Heat-bath dynamics of a solid-on-solid interface between two walls

Each site of an infinite chain has a height from 0 to 2. There may be no step of size 2. A configuration's weight has a factor 1/2 for each step of size 1 and 4 for each site of height 0. At rate 1 each site is redrawn given all the others. Bound the generator's gap Δ in equilibrium.

All bounds are rounded outwards (lower ones down, upper ones up). The percentage width comes from the printed bounds, as does the percentage after “at least”, which is rounded down.

Minus the generator is H = Σhᵢ, with projectors hᵢ = 1 − (conditional average over site i). In each context, with a dot for that site, the odds of 0:1:2 are
16:1:0 in 0·0
4:1:0 in 0·1 1·0
4:4:1 in 1·1
0:1:1 in 1·2 2·1
0:1:4 in 2·2
Elsewhere its value is forced.
The moves connect all fillings of 2 or more sites, so only constants are invariant.

Path coupling gives Δ ≥ κ if a one-site difference between two copies always heals faster, by κ, than it spreads. The same update rule extends to forbidden configurations, so the copies may pass through those. The difference heals at rate 1, and spreads at the total variation by which it shifts a neighbour's law. When the site beyond is 0, 1, 2, that is:
difference | either side | worst total
0/1 | 12/85, 16/45, 1/2 | 1
0/2 | 16/17, 4/5, 4/5 | 32/17
1/2 | 4/5, 4/9, 3/10 | 8/5
So κ = 1 − 32/17 = −15/17, which fails.

H² is H plus anticommutators, and only nearby ones can be negative. They obey {hᵢ,hⱼ} ≥ −c(hᵢ + hⱼ), with c the largest canonical correlation below 1 between the two sites, given the rest. The leading cases, one for each nonzero value:
context | joint weights | c²
0··0 | [[64,4,0], [4,1,0], [0,0,0]] | 48²/(68·5·68·5) = 0.0199
0··1 | [[64,16,0], [4,4,1], [0,0,0]] | 0.139
0··2 | [[0,4,0], [0,1,1], [0,0,0]] | 4²/(4·2·5·1) = 2/5
1··1 | [[16,4,0], [4,4,1], [0,1,1]] | 8100x² − 3049x + 64 = 0, x = 0.354
1··2 | [[0,4,0], [0,4,4], [0,1,4]] | 61/180
2··2 | [[0,0,0], [0,1,1], [0,1,4]] | 3²/(2·5·2·5) = 9/100
So c ≤ 0.633: H² ≥ (1 − 2c)H has coefficient −0.266 and fails.

The transfer matrix on 0, 1, 2 is [[8,1,0], [4,2,1], [0,1,2]]/2. From 4x³ − 24x² + 31x − 8 = 0 its top eigenvalue is 4.309, with left vector (1, 0.1546, 0.02336) and right (1, 0.6185, 0.09345). Unrounded, these give P(00) = 0.84553, P(01) = 0.06537, P(10) = 0.06537, P(11) = 0.02021, P(12) = 0.00153, P(21) = 0.00153, P(22) = 0.00046.

Upper bounds. A test function Σₓe^(ikx)uₓ gives Δ ≤ f/S, its Dirichlet form over its variance, per site. Below, [w] is 1 where the string w occurs and 0 elsewhere. For u = [2] at k = 0, f sums probability × rate × |change|² over one direction of each move that contributes: 1(2→0)1 0.001173 × 4/9 × 1; 1(2→1)1 0.001173 × 4/9 × 1; 1(2→1)2 0.0003544 × 1/2 × 1; 2(2→1)1 0.0003544 × 1/2 × 1; 2(2→1)2 0.0001071 × 1/5 × 1. S is the Fourier sum of the covariances at all distances, and both come from unrounded values. The best few distinct bounds from each length of string, with k the best multiple of π/2 or π/3 for each u:
u | mean | covariance at distance 0, 1, … | k | S | f | Δ ≤
height | 0.0911 | 0.0868, 0.0199, 0.00563 | 0 | 0.14274 | 0.075506 | 0.529
[0] | 0.911 | 0.0812, 0.0158, 0.00417 | 0 | 0.1247 | 0.07305 | 0.586
[2] | 0.00199 | 0.00198, 0.000458, 0.000130 | 0 | 0.003274 | 0.001418 | 0.434
[0] − [1] | 0.824 | 0.319, 0.0564, 0.0141 | 0 | 0.4724 | 0.2915 | 0.618
[12] | 0.00153 | 0.00152, −2.33×10⁻⁶, 0.0000182 | 0 | 0.001578 | 0.001064 | 0.675
[22] | 0.000461 | 0.000461, 0.000107, 0.0000246 | 0 | 0.000744 | 0.000440 | 0.592
[000] | 0.785 | 0.169, 0.113, 0.0603 | 0 | 0.5467 | 0.4054 | 0.742
[222] | 0.000107 | 0.000107, 0.0000248, 5.76×10⁻⁶ | 0 | 0.0001720 | 0.0001358 | 0.790
Optimizing u on 2, 3, 4, 5, 6 sites (4, 10, 24, 58, 140 parameters, 0.2 s) gives Δ ≤ 0.356, 0.307, 0.293, 0.288, 0.286 at k = 0.

Lower bounds. Let εₘ be the least nonzero level of m consecutive terms with the worst fixed boundary. Terms more than 1 apart commute, so their products are ≥ 0, and ‖h‖ ≤ 1. Squaring the block and adding its translates, as Knabe did, then gives Δ ≥ (mεₘ − 1)/(m − 1), which no length below makes positive. Gosset and Mozgunov's weights j(m + 1 − j) on the terms give (28/27)(ε₆ − 3/28) at m = 6. A semidefinite program also finds a γ for which H² − γH splits into positive m-term pieces and positive distant products, so Δ ≥ γ.
m | largest matrix | εₘ ≥ | that boundary | Gosset–Mozgunov | unknowns in the program | γ | seconds
2 | 7 | 0.3675 | 0…2 | none | 9 | fails (≈ −0.21) | 0.03
3 | 17 | 0.2118 | 1…2 | none | 79 | 0.0274 | 0.08
4 | 41 | 0.1579 | 2…2 | none | 528 | 0.110 | 0.3
5 | 99 | 0.1149 | 2…2 | none | 3244 | 0.169 | 10
6 | 239 | 0.1101 | 2…2 | 0.00306 | – | not run | 0.1

So 0.169 ≤ Δ ≤ 0.286, a width of 41% of the upper bound. The level ε₆ ≤ 0.1102, with 5, 18, 27, 27, 18, 5% of its energy on successive terms, lies at least 34% below Δ: the ends put it inside the bulk gap.